Weighted cluster bounds for the t–J model on the chain of face-sharing octahedra at n = 1/2

Spin-½ electrons move on an infinite one-dimensional lattice with sites A, B and C in each cell, and the operators c are projected so that no site is doubly occupied. Each cell's bonds, with the far end's cell offset in brackets, are of two types:
  α (in triangles): A–B, A–C, B–C, with t = −1, J = 1.5
  β (between triangles): A–B(1), A–C(1), B–A(1), B–C(1), C–A(1), C–B(1), with t = −0.25, J = 0.09
Each site has six bonds.

  H = Σ_bonds [−t T_ij + J(S_i·S_j − (1/4) n_i n_j)],

with T_ij = Σ_σ (c†_iσ c_jσ + h.c.), n_i = n_i↑ + n_i↓ and S_i the spin at i. There are n = 1/2 electrons per site, or 3/2 per cell, and e is the ground-state energy per site. How well do clusters of 2 to 10 sites bound e from below?

Bounds are rounded outwards (lower ones down, upper ones up), and a tiny safety margin can shift even round values. Unless stated otherwise, gaps and percentages come from the printed numbers.

Single bonds. Sharing each site's terms equally among its bonds writes H − μ Σ n_i, with μ = −1.5, as a sum of two-site operators h.
  α, 3 per cell: h = T_12 + 1.5 S_1·S_2 − 0.375 n_1 n_2 + 0.25(n_1 + n_2). With N = 0 to 2 electrons the lowest levels are 0, −0.75 and −1.
  β, 6 per cell: h = 0.25 T_12 + 0.09 S_1·S_2 − 0.0225 n_1 n_2 + 0.25(n_1 + n_2). The levels are 0, 0 and 0.41.
A cell has ⟨Σ n_i⟩ = 1.5, so e ≥ [3 × (−1) + 6 × (0) − 1.5 × 1.5]/3 = −1.7500.

Upper bounds come from trial states. Uncorrelated sites, filled at random, have energy −0.105. A Fermi sea with one fixed spin direction on each site (a net spin of 0.25 per site) gives e ≤ −0.5750. Matrix-product states of bond dimension 16, 40 and 100 give e ≤ −0.6887, −0.6935 and −0.6949. A gap is the distance from a lower bound to −0.6949, relative to the energy −0.105 + 0.6949 = 0.5899 gained over the uncorrelated sites.

Anderson's clusters. Averaging a ground state over the lattice's symmetries keeps its energy and gives equivalent terms equal means. All sites are equivalent. So if a cluster operator h has the same total coefficient, for each type of term, as one cell of H − μ Σ n_i, then 3e − 1.5μ = ⟨h⟩, which is at least the lowest level λ of h over all sectors of particle number and Sᶻ. Each bound has its own best μ, and a cluster's means refer to a mixture of the lowest states of h with the right density. The table gives the lower bound on e when each total is shared equally, and when the shares are optimized. Sites are named by position, so B1 is site B of cell 1.
row | sites | shape | bonds | largest sector | equal weights | optimized | gap | seconds
(a) | A0 B0 C1 | triangle | 1α 2β | 6 | −1.2754 | −1.0451 | 59% | <0.1
(b) | A0 B0 C0 A1 | two triangles | 3α 2β | 12 | −1.0165 | −0.7969 | 17% | <0.1
(c) | A0 B0 C0 A1 B1 | four triangles | 4α 4β | 30 | −0.8473 | −0.7606 | 11% | 0.1
(d) | A0 A1 B1 C1 A2 | three triangles | 3α 4β | 30 | −0.9840 | −0.7834 | 15% | 0.1
(e) | A0 B0 C0 A1 B1 C1 | eight triangles | 6α 6β | 90 | −0.7417 | −0.7417 | 7.9% | <0.1
(f) | A0 B0 C0 A1 B1 C1 A2 | nine triangles | 6α 8β | 210 | −0.8201 | −0.7288 | 5.7% | 0.5
(g) | A0 B0 A1 B1 C1 A2 B2 | seven triangles | 5α 8β | 210 | −0.8643 | −0.7370 | 7.1% | 0.4
(h) | A0 B0 C0 A1 B1 C1 A2 B2 | eleven triangles | 7α 10β | 560 | −0.8005 | −0.7218 | 4.6% | 1
(i) | A0 B0 C0 A1 B1 C1 A2 B2 C2 | 15 triangles | 9α 12β | 1680 | −0.7217 | −0.7161 | 3.6% | 0.9
(j) | A0 B0 C0 A1 B1 C1 A2 B2 C2 A3 | 16 triangles | 9α 14β | 4200 | −0.7756 | −0.7120 | 2.9% | 11
With equal weights (f), (g), (h) and (j) each lose to some smaller cluster. Optimized, (i) with 9 sites beats every equal-weight row.

Number the sites as listed, from 1. Row (a) has bonds α 12, β 13 23. Its optimized weights, at μ = −1.22, round to
  h = 3 T_12 + 1.5(T_13 + T_23)/2 + 4.5 S_1·S_2 + 0.54(S_1·S_3 + S_2·S_3)/2 − 1.125 n_1 n_2 − 0.135(n_1 n_3 + n_2 n_3)/2 + 3.38(n_1 + n_2)/2 + 0.28 n_3.
With 0, 1, 2, … electrons the lowest levels are about 0.00, −1.310, −1.307, −0.98. The proved minimum gives e ≥ [−1.3101 − 1.22 × 1.5]/3 = −1.0467. A separate certificate, not shown, has less rounded coefficients, and its own minimum over all particle numbers gives −1.0451.

Row (b) has bonds α 12 13 23, β 24 34. Its optimized weights, at μ = −1.49, round to
  h = 1.48(T_12 + T_13)/2 + 1.52 T_23 + 1.5(T_24 + T_34)/2 + 1.25(S_1·S_2 + S_1·S_3)/2 + 3.25 S_2·S_3 + 0.54(S_2·S_4 + S_3·S_4)/2 − 1.705(n_1 n_2 + n_1 n_3)/2 + 0.58 n_2 n_3 − 0.135(n_2 n_4 + n_3 n_4)/2 + 1.23 n_1 + 2.92(n_2 + n_3)/2 + 0.32 n_4.
The levels are about 0.00, −0.159, −0.159, −0.151, 0.77. The proved minimum gives e ≥ [−0.1589 − 1.49 × 1.5]/3 ≥ −0.7980. A separate certificate with less rounded coefficients gives −0.7969.

Row (c) has bonds α 12 13 23 45, β 15 24 34 35. Its optimized weights, at μ = −1.25, round to
  h = 0.76 T_12 + 2.04(T_13 + T_23)/2 + 0.2 T_45 + 0.57(T_15 + T_24)/2 + 0.93(T_34 + T_35)/2 + 0.67 S_1·S_2 + 3.05(S_1·S_3 + S_2·S_3)/2 + 0.78 S_4·S_5 + 0.27(S_1·S_5 + S_2·S_4)/2 + 0.27(S_3·S_4 + S_3·S_5)/2 − 0.84 n_1 n_2 − 0.72(n_1 n_3 + n_2 n_3)/2 + 0.435 n_4 n_5 − 0.015(n_1 n_5 + n_2 n_4)/2 − 0.12(n_3 n_4 + n_3 n_5)/2 + 2.25(n_1 + n_2)/2 + 1.31 n_3 + 0.19(n_4 + n_5)/2.
The levels are about 0.00, −0.24, −0.404, −0.413, −0.415, 0.54. The proved minimum gives e ≥ [−0.4148 − 1.25 × 1.5]/3 ≥ −0.7633. A separate certificate with less rounded coefficients gives −0.7606.

Row (i) has bonds α 12 13 23 45 46 56 78 79 89, β 15 16 24 26 34 35 48 49 57 59 67 68. In its certificate, at μ = −1.17, h is the sum over rows of the coefficient times the average of the operators.
operators | equal share | mean at equal shares (uncertified) | optimized coefficient, rounded
T_ij on α bonds, total 3:
  T_12, T_13, T_23, T_78, T_79, T_89 | 2/3 | −0.27 | 1.04
  T_45, T_46, T_56 | 1/3 | −0.29 | 1.96
S_i·S_j on α bonds, total 4.5:
  S_1·S_2, S_1·S_3, S_2·S_3, S_7·S_8, S_7·S_9, S_8·S_9 | 2/3 | −0.14 | 1.55
  S_4·S_5, S_4·S_6, S_5·S_6 | 1/3 | −0.13 | 2.95
n_i n_j on α bonds, total −1.125:
  n_1 n_2, n_1 n_3, n_2 n_3, n_7 n_8, n_7 n_9, n_8 n_9 | 2/3 | 0.22 | −0.085
  n_4 n_5, n_4 n_6, n_5 n_6 | 1/3 | 0.26 | −1.04
n_i, total 3.51:
  n_1, n_2, n_3, n_7, n_8, n_9 | 2/3 | 0.48 | 0.95
  n_4, n_5, n_6 | 1/3 | 0.53 | 2.56
The terms that leave no choice add 1.5(T_15 + T_16 + T_24 + T_26 + T_34 + T_35 + T_48 + T_49 + T_57 + T_59 + T_67 + T_68)/12 + 0.54(S_1·S_5 + S_1·S_6 + S_2·S_4 + S_2·S_6 + S_3·S_4 + S_3·S_5 + S_4·S_8 + S_4·S_9 + S_5·S_7 + S_5·S_9 + S_6·S_7 + S_6·S_8)/12 − 0.135(n_1 n_5 + n_1 n_6 + n_2 n_4 + n_2 n_6 + n_3 n_4 + n_3 n_5 + n_4 n_8 + n_4 n_9 + n_5 n_7 + n_5 n_9 + n_6 n_7 + n_6 n_8)/12.
The levels are about 0.00, −0.11, −0.27, −0.32, −0.393, −0.362, −0.393, −0.10, 0.24, 1.04. The proved minimum gives e ≥ [−0.3935 − 1.17 × 1.5]/3 ≥ −0.7162. A separate certificate with less rounded coefficients gives −0.7161. Equal weights let ⟨n_4⟩ exceed ⟨n_1⟩ by 0.05, and the optimum brings both to about 0.50.

Reweighting (i) gains 0.0056, or 21% of its gap at equal weights. By the unrounded bounds of separate runs, reweighting only n_i n_j gives 8% of that gain, only n_i gives 5%, only T_ij gives 4% and only S_i·S_j gives 1%. Reweighting all but n_i n_j gives 82%, all but n_i gives 58%, all but T_ij gives 65% and all but S_i·S_j gives 16%.

The gap 0.0212 of (i) splits among the terms of H by the difference of their uncertified means:
term | coefficient per site | mean in the bound | in the best trial state | part of the gap
T_ij on α bonds | 1 | −0.2916 | −0.2791 | 0.0125
T_ij on β bonds | 0.5 | −0.2750 | −0.2010 | 0.0370
S_i·S_j on α bonds | 1.5 | −0.1294 | −0.1468 | −0.0261
n_i n_j on α bonds | −0.375 | 0.2237 | 0.2260 | −0.0009
S_i·S_j on β bonds | 0.18 | 0.0044 | −0.0023 | −0.0012
n_i n_j on β bonds | −0.045 | 0.2183 | 0.2201 | −0.0001

Result: −0.7120 ≤ e ≤ −0.6949, a gap of 2.9%. The lower bound comes from row (j), by a separate certificate that is not shown. The best mean-field energy found, −0.5750, is too high by 0.1199 to 0.1370.